Temple and Schur bounds for Mn₅ as a strip of 3 edge-sharing triangles

Sites 1, 2, 4, 5 are Mn³⁺ (s = 2); site 3 is Mn⁴⁺ (s = 3/2). H = Σ J Sᵢ·Sⱼ over 7 bonds (model values, cm⁻¹):
J = 30 on 2–3, 3–4
J = 20 on 1–3, 3–5
J = 8 on 1–2, 4–5
J = −8 on 2–4
Bound E(S), the lowest energy of total spin S, and find the ground state's spin.

Bounds are rounded outwards (lower ones down, upper ones up), and the squared elements w and the terms of Schur's sum are rounded up. Errors and differences come from the printed numbers.

With S(…) summing spins, H is H₀ = 8 S₁·S₂ + 8 S₄·S₅ + 20 S(1,2,4,5)·S₃ plus V = 10 S₂·S₃ − 8 S₂·S₄ + 10 S₃·S₄. If S(1,2), S(4,5) and S(1,2,4,5) have spins a, b and c, H₀ has Kambe's levels ε = 4 a(a+1) + 4 b(b+1) − 10 c(c+1) + 10 S(S+1) − 133.5. Piece by piece,
  10 S₃·S(2,4) ≥ −10×(3/2)×(4 + 1) = −75
  −8 S₂·S₄ ≥ −8×2×2 = −32
So V ≥ −75 − 32 = −107.

By Weyl, a sector's nth level is at least its nth ε − 107; ρ is this bound for n = 2. Its first Kambe state has ⟨H⟩ = η ≥ E, where each bond of V adds J × projection factors × the dot product of the groups it joins. V's squared elements w to other states follow from 6j symbols, and only nonzero ones are listed. Temple gives E ≥ η − Σw/(ρ − η) if η < ρ. The Schur complement gives E ≥ L if L < ρ and Σ w/(ε − 107 − L) ≤ η − L.

S = 13/2, 20 multiplets: (a, b, c) = (4, 4, 8) at ε = −206, (3, 4, 7) at −78, (4, 3, 7) at −78, (4, 4, 7) at −46, …
  η = −206 + 10×(1/4)×(−27/2) − 8×(1/2)×(1/2)×16 + 10×(1/4)×(−27/2) = −305.5, and ρ = −185.
  To (3, 4, 7) at −78: w = 10²×221/160 < 138.2
  To (4, 3, 7) at −78: w = 10²×221/160 < 138.2
  Temple: E ≥ −305.5 − 276.4/120.5 ≥ −307.80.
  Schur: L = −307.76 works, as 138.2/122.76 + 138.2/122.76 ≤ 1.126 + 1.126 = 2.252 ≤ 2.26.

S = 11/2, 34 multiplets: (a, b, c) = (3, 4, 7) at ε = −208, (4, 3, 7) at −208, (4, 4, 7) at −176, (3, 3, 6) at −100, …
  η = −208 + 10×(3/14)×(−12) − 8×(1/2)×(1/2)×12 + 10×(2/7)×(−12) = −292. The lowest ε is degenerate, so Weyl's E ≥ −315 stands.

S = 9/2, 48 multiplets: (a, b, c) = (3, 3, 6) at ε = −210, (2, 4, 6) at −202, (4, 2, 6) at −202, (3, 4, 6) at −178, …
  η = −210 + 10×(1/4)×(−21/2) − 8×(1/2)×(1/2)×9 + 10×(1/4)×(−21/2) = −280.5, and ρ = −309.
  To (2, 4, 6) at −202: w = 8²×12/7 < 109.8
  To (4, 2, 6) at −202: w = 8²×12/7 < 109.8
  To (3, 4, 6) at −178: w = (−2×8 − 10)²×21/64 < 221.9
  To (4, 3, 6) at −178: w = (10 + 2×8)²×21/64 < 221.9
  To (4, 4, 6) at −146: w = 8²×15/112 < 8.572
  To (2, 3, 5) at −114: w = 10²×351/154 < 228
  To (3, 2, 5) at −114: w = 10²×351/154 < 228
  To (3, 4, 5) at −58: w = 10²×45/4928 < 0.9132
  To (4, 3, 5) at −58: w = 10²×45/4928 < 0.9132
  Temple fails, as η ≥ ρ.
  Schur: L = −319.37 works, as 109.8/10.37 + 109.8/10.37 + 221.9/34.37 + 221.9/34.37 + 8.572/66.37 + 228/98.37 + 228/98.37 + 0.9132/154.37 + 0.9132/154.37 ≤ 10.589 + 10.589 + 6.457 + 6.457 + 0.13 + 2.318 + 2.318 + 0.006 + 0.006 = 38.87 ≤ 38.87. Weyl's −317 is better.

S = 7/2, 58 multiplets: (a, b, c) = (2, 3, 5) at ε = −204, (3, 2, 5) at −204, (1, 4, 5) at −188, (4, 1, 5) at −188, …
  η = −204 + 10×(1/5)×(−9) − 8×(1/2)×(1/2)×6 + 10×(3/10)×(−9) = −261. The lowest ε is degenerate, so Weyl's E ≥ −311 stands.

Diagonalization certifies −307.15274 ≤ E(13/2) ≤ −307.15273. Errors from that upper end, relative to η − E ≈ −305.5 + 307.15273 = 1.65273, with Schur and Ritz keeping the lowest Kambe states exactly:
  Weyl: ≥ −313 (354%)
  Temple: ≥ −307.80 (39%)
  1 state: ≥ −307.76 (37%), ≤ −305.5 (100%)
  3 states: ≥ −307.1613 (0.52%), ≤ −307.128 (1.5%)
  5 states: ≥ −307.1576 (0.29%), ≤ −307.140 (0.77%)
  9 states: ≥ −307.15284 (<0.01%), ≤ −307.15244 (0.018%)
Second-order perturbation theory, −305.5 − 138.2/128 − 138.2/128 ≈ −307.66, is too low by 31% of η − E.

For other spins Weyl gives E(5/2) ≥ −305 from (2, 2, 4), E(3/2) ≥ −291 from (1, 2, 3), E(1/2) ≥ −277 from (1, 1, 2), and no less for the rest. That leaves S = 7/2, 9/2, 11/2 and 13/2 open. With every sector diagonalized, E(13/2) ≤ −307.15273 and any other spin has E ≥ −303.471, so 13/2 is lowest, by at least 3.68173 cm⁻¹.